Exactly solvable pieces for the mixed-spin (3/2, 1/2) Heisenberg model on a modulated pyrochlore lattice, J = (1, 1, 2/3, −1/3)

Spins 3/2 (A sites) and 1/2 (B sites) sit on an infinite pyrochlore lattice with a periodic pattern of couplings. Its 3D cell has eight sites (A1 to A4, B1 to B4), and A4(0,0,1) is A4 shifted by (0,0,1) cells. Each cell's 24 bonds form four symmetry classes:
class 1, J₁ = 1: A1–A2, A1–A3, A2–A4, A3–A4(0,0,1) (making chains)
class 2, J₂ = 1: A1–B1, A1–B1(1,0,0), A2–B3, A2–B3(0,1,0), A3–B4, A3–B4(0,−1,0), A4–B2, A4–B2(−1,0,0) (making chains)
class 3, J₃ = 2/3: B1–B3(−1,1,0), B1–B4, B2–B3, B2–B4(1,−1,−1) (making chains)
class 4, J₄ = −1/3: A1–B3(0,1,0), A1–B4, A2–B1(1,0,0), A2–B2, A3–B1, A3–B2(−1,0,1), A4–B3, A4–B4(0,−1,−1) (making chains)
H = Σ J Sᵢ·Sⱼ counts each bond once, with ħ = 1. Bound the ground-state energy per site, e.

Decimal bounds are rounded outwards (lower ones down, upper ones up). Gaps and percentages come from the printed numbers.

Let cₖ be the mean of ⟨S·S⟩ over class k. The classes have 1/2, 1, 1/2 and 1 bonds per site, so e = (1/2)c₁ + c₂ + (1/3)c₃ − (1/3)c₄. An operator inequality on a small piece, averaged over its symmetry copies, constrains c₁, c₂, c₃ and c₄ in any state. Minimizing e under such constraints gives a lower bound. A piece's sites are numbered as listed, and a sum of spins shares its letter with its quantum number.

Single bonds allow −15/4 ≤ c₁ ≤ 9/4 for spins 3/2 and 3/2, −5/4 ≤ c₂, c₄ ≤ 3/4 for spins 1/2 and 3/2 and −3/4 ≤ c₃ ≤ 1/4 for spins 1/2 and 1/2, so e ≥ −29/8, with the optimum c = (−15/4, −5/4, −3/4, 3/4).

Stars.
(a) On the three-arm star {B1, B4, A1, A1(−1,0,0)}, K = S₂+S₃+S₄ and T = S₁+K give S₁·K = (1/2)T(T+1) − (1/2)K(K+1) − 3/8, with minimum −9/4 at (K, T) = (7/2, 3) (next −7/4 at (5/2, 2), then −5/4 at (3/2, 1)). Its bonds 1–3, 1–4 (class 2) and 1–2 (class 3) give 2c₂ + c₃ ≥ −9/4, which the last optimum's −13/4 violates.
(b) On the four-arm star {A1, B1, B1(1,0,0), A2, A3}, K = S₂+S₃+S₄+S₅ and T = S₁+K give S₁·K = (1/2)T(T+1) − (1/2)K(K+1) − 15/8, with minimum −15/2 at (K, T) = (4, 5/2) (next −6 at (3, 3/2), then −9/2 at (2, 1/2)). Its bonds 1–4, 1–5 (class 1) and 1–2, 1–3 (class 2) give 2c₁ + 2c₂ ≥ −15/2, which the last optimum's −10 violates.
(c) On the four-arm star {B1, B4, B3(−1,1,0), A1, A1(−1,0,0)}, K = S₂+S₃+S₄+S₅ and T = S₁+K give S₁·K = (1/2)T(T+1) − (1/2)K(K+1) − 3/8, with minimum −5/2 at (K, T) = (4, 7/2) (next −2 at (3, 5/2), then −3/2 at (2, 3/2)). Its bonds 1–4, 1–5 (class 2) and 1–2, 1–3 (class 3) give 2c₂ + 2c₃ ≥ −5/2, which the last optimum's −4 violates.
By c₄ ≤ 3/4, (a), (b) and (c), e = (1/3)(−c₄) + (1/6)(2c₂ + c₃) + (1/4)(2c₁ + 2c₂) + (1/12)(2c₂ + 2c₃) ≥ −1/4 − 3/8 − 15/8 − 5/24 = −65/24, now at c = (−11/4, −1, −1/4, 3/4).

Simplices.
(d) On the triangle {B1, A1, A3}, T = S₁+S₂+S₃ gives S₁·S₂ + S₁·S₃ + S₂·S₃ = (1/2)T(T+1) − 33/8, with minimum −15/4 at T = 1/2 (next −9/4 at 3/2, then 1/4 at 5/2). Its bonds 2–3 (class 1), 1–2 (class 2) and 1–3 (class 4) give c₁ + c₂ + c₄ ≥ −15/4, which the last optimum's −3 satisfies.
They gain nothing, as c = (−11/4, −1, −1/4, 3/4) still satisfies all 3 inequalities kept for these pieces. The others are c₂ + c₃ + c₄ ≥ −9/4, from equal weights on the triangle {B1, B4, A1}; and c₁ + 2c₂ + c₃ + 2c₄ ≥ −9/2, from equal weights on the tetrahedron {B1, B4, A1, A3}.

Complete multipartite pieces.
(e) On the square {B1, A3, B4, A1} (opposite corners first), K = S₁+S₂, L = S₃+S₄ and T = K+L give K·L = (1/2)T(T+1) − (1/2)L(L+1) − (1/2)K(K+1), with minimum −6 at (K, L, T) = (2, 2, 0) (next −5 at (2, 2, 1)). Its bonds 2–4 (class 1), 1–4, 2–3 (class 2) and 1–3 (class 3) give c₁ + 2c₂ + c₃ ≥ −6, which the last optimum's −5 satisfies.
They gain nothing, as c = (−11/4, −1, −1/4, 3/4) still satisfies all 3 inequalities kept for these pieces. The others are 2c₂ + 2c₄ ≥ −4, from equal weights on the square {B1(1,0,0), B3(0,1,0), A1, A2} (opposite corners first); and c₁ + c₃ + 2c₄ ≥ −6, from equal weights on the square {B1, A1, B4, A3} (opposite corners first).

Pieces with weighted inner bonds gain nothing, as c = (−11/4, −1, −1/4, 3/4) still satisfies all 184 inequalities kept for these pieces, which aren't listed here.

Trial states give upper bounds.
Put A2, A3, B1 and B2 down and A1, A4, B3 and B4 up in every cell. Then 4 of 4, 8 of 8, 4 of 4 and 0 of 8 bonds are antiparallel, so c = (−9/4, −3/4, −1/4, 3/4) and e ≤ −53/24 < −2.2083.
On each antiparallel bond, with i up and j down, now apply exp(−2iθ SˣᵢSʸⱼ), and write s = sin θ, u = cos θ. These gates commute, and a partner of spin S shortens a site's mean spin by u^(2S). Summing 2S over a site's partners gives m = 8. With g = uᵐ⁻¹, a gated bond's ⟨S·S⟩ is multiplied by gᵢgⱼ + s(gᵢ + gⱼ), and any other's by u^(2S) for each partner that its ends don't share:
  c₁ = −(9/4)u¹⁴ − (9/2)su⁷
  c₂ = −(3/4)u¹⁴ − (3/2)su⁷
  c₃ = −(1/4)u¹⁴ − (1/2)su⁷
  c₄ = (3/4)u⁸
At s = 0.12, c ≈ (−2.5460, −0.8487, −0.2829, 0.7077) and e ≤ −2.4519.

Each row keeps the pieces above it, except in the last column. Gaps run from the exact fractions above to the −2.4519 of the gated state, relative to its magnitude.
pieces added | inequalities kept for these pieces (the strongest for each left side) | e ≥ | gap | e ≥ from these and single bonds
single bonds | 8 | −3.6250 | 48% | −3.6250
stars | 27 | −2.7084 | 10% | −2.7084
simplices | 3 | −2.7084 | 10% | −3.2084
complete multipartite pieces | 3 | −2.7084 | 10% | −3.2917
pieces with weighted inner bonds | 184 | −2.7084 | 10% | −2.7084
The last column also rests on:
  8c₂ + 4c₃ + c₄ ≥ −33/4, from weights 4 (1–2, 1–3, 1–4) and 1 (3–4) on the tailed triangle {B1, A1(−1,0,0), B4, A1}
  8c₂ + 8c₃ + 2c₄ ≥ −17/2, from weights 4 (1–2, 1–3, 1–4, 1–5) and 1 (2–3, 4–5) on the bow tie {B1, B4, A1, B3(−1,1,0), A1(−1,0,0)}
  8c₁ + 8c₂ + 6c₄ ≥ −51/2, from weights 4 (1–2, 1–3, 1–4, 1–5) and 3 (2–3, 4–5) on the bow tie {A1, B1, A3, B1(1,0,0), A2}
  for simplices, e = (1/6)c₂ + (7/6)(−c₄) + (1/6)(c₁ + c₂ + c₄) + (1/3)(c₁ + 2c₂ + c₃ + 2c₄) ≥ −5/24 − 7/8 − 5/8 − 3/2 = −77/24
  for complete multipartite pieces, e = (1/6)c₁ + (1/3)c₂ + (1/3)(−c₄) + (1/3)(c₁ + 2c₂ + c₃) ≥ −5/8 − 5/12 − 1/4 − 2 = −79/24
  for pieces with weighted inner bonds, e = (19/24)(−c₄) + (1/24)(8c₂ + 4c₃ + c₄) + (1/48)(8c₂ + 8c₃ + 2c₄) + (1/16)(8c₁ + 8c₂ + 6c₄) ≥ −19/32 − 11/32 − 17/96 − 51/32 = −65/24
Of the inequalities kept in all rows together, 205 aren't printed above, as no bound in the table needs them.

So −2.7084 ≤ e ≤ −2.4519. The gated state leaves slack 0.0423 in c₄ ≤ 3/4, 0.2697 in (a), 0.7106 in (b) and 0.2368 in (c). Multiplied by 1/3, 1/6, 1/4 and 1/12, that is 5%, 18%, 69% and 8% of the gap of 0.2565. With e ≤ −2.4519, single bonds and the lettered inequalities force −3.597 ≤ c₁ ≤ −2.070; c₂ ≤ −0.153; c₄ ≥ −0.008.

Varying J₂ alone also uses:
  2c₁ ≥ −6, from equal weights on the two-arm star {A1, A2, A3}
  2c₂ ≥ −2, from equal weights on the two-arm star {B1, A1, A1(−1,0,0)}
  2c₃ ≥ −1, from equal weights on the two-arm star {B1, B4, B3(−1,1,0)}
The bound is then a broken line:
J₂ | optimal c | e ≥
0 to 5/6 | (−3, −3/4, −1/2, 3/4) | −23/12 − (3/4)J₂
5/6 to 2 | (−11/4, −1, −1/4, 3/4) | −41/24 − J₂